Anticommutation bounds for the XYZ model on a strip of 4 edge-sharing triangles

With Pauli matrices X, Y, Z on 6 sites, H is the sum of
2XᵢXⱼ + 3YᵢYⱼ + 4ZᵢZⱼ on i–j = 1–2, 1–3, 2–3, 2–4, 3–4, 3–5, 4–5, 4–6, 5–6
Bound its lowest eigenvalue E₀.

Bounds, including those on the stars' eigenvalues, are rounded outwards (lower ones down, upper ones up). Percentages come from the printed bounds.

The 27 terms alone give E₀ ≥ −9×2 − 9×3 − 9×4 = −81. If strings P anticommute in pairs, (Σ cP)² = Σ c². Split H into such groups, and add up their minima:
  2X₁X₂ + 4Z₁Z₃ + 3Y₂Y₃ ≥ −√29
  3Y₁Y₂ + 2X₁X₃ + 4Z₂Z₃ ≥ −√29
  4Z₁Z₂ + 3Y₁Y₃ + 2X₂X₃ ≥ −√29
  2X₂X₄ + 4Z₃Z₄ + 3Y₄Y₆ ≥ −√29
  3Y₂Y₄ + 2X₃X₄ + 4Z₄Z₆ ≥ −√29
  4Z₂Z₄ + 3Y₃Y₄ + 2X₄X₆ ≥ −√29
  2X₃X₅ + 3Y₄Y₅ + 4Z₅Z₆ ≥ −√29
  3Y₃Y₅ + 4Z₄Z₅ + 2X₅X₆ ≥ −√29
  4Z₃Z₅ + 2X₄X₅ + 3Y₅Y₆ ≥ −√29
So E₀ ≥ −9×√29 ≥ −48.467.

Or split H into stars, each with half of each of one site's bonds. Their lowest eigenvalues are at least −6.075 for {1,6}, −8.068 for {2,5} and −9.863 for {3,4}, so E₀ ≥ −48.012.

From above, take a stabilizer state with X₁X₃ = Y₁Y₃ = X₂X₄ = Y₂Y₄ = X₅X₆ = Y₅Y₆ = −1. Then Z₁Z₃ = −X₁X₃·Y₁Y₃ = −1, Z₂Z₄ = −X₂X₄·Y₂Y₄ = −1 and Z₅Z₆ = −X₅X₆·Y₅Y₆ = −1. The other 18 terms average 0, as each anticommutes with one of these (X₁X₂ with Y₁Y₃, Y₁Y₂ with X₁X₃, Z₁Z₂ with X₁X₃, X₂X₃ with Y₁Y₃, Y₂Y₃ with X₁X₃, Z₂Z₃ with X₁X₃, X₃X₄ with Y₁Y₃, Y₃Y₄ with X₁X₃, …). So E₀ ≤ −3×4 − 3×3 − 3×2 = −27.

Diagonalization certifies −32.68270 ≤ E₀ ≤ −32.68269. Relative to that upper bound, the groups are 48% off, the stars 47% and the stabilizer state 17%. A moment bound minimizes ⟨H⟩ requiring only ⟨O†O⟩ ≥ 0, for O in the span of 1 and:
  the 18 single Paulis (27 moments after symmetry): E₀ ≥ −46.046, 41% off
  the 27 terms, knowing only which anticommute (Lovász): E₀ ≥ −48.467, 48% off
  the terms, with their true products (96 moments): E₀ ≥ −32.896, 0.65% off
  + all strings on a site or bond (177 moments): E₀ ≥ −32.762, 0.24% off
  + products of touching terms (240 moments, 0.4 s): E₀ ≥ −32.6827, <0.001% off
  + products of any two terms (303 moments, 4 s): E₀ ≥ −32.6827, <0.001% off

Uncertified means of each type of term:
term | Lovász | last relaxation | a ground state
XX | −0.371 | −0.381 | −0.381
YY | −0.557 | −0.394 | −0.394
ZZ | −0.743 | −0.422 | −0.422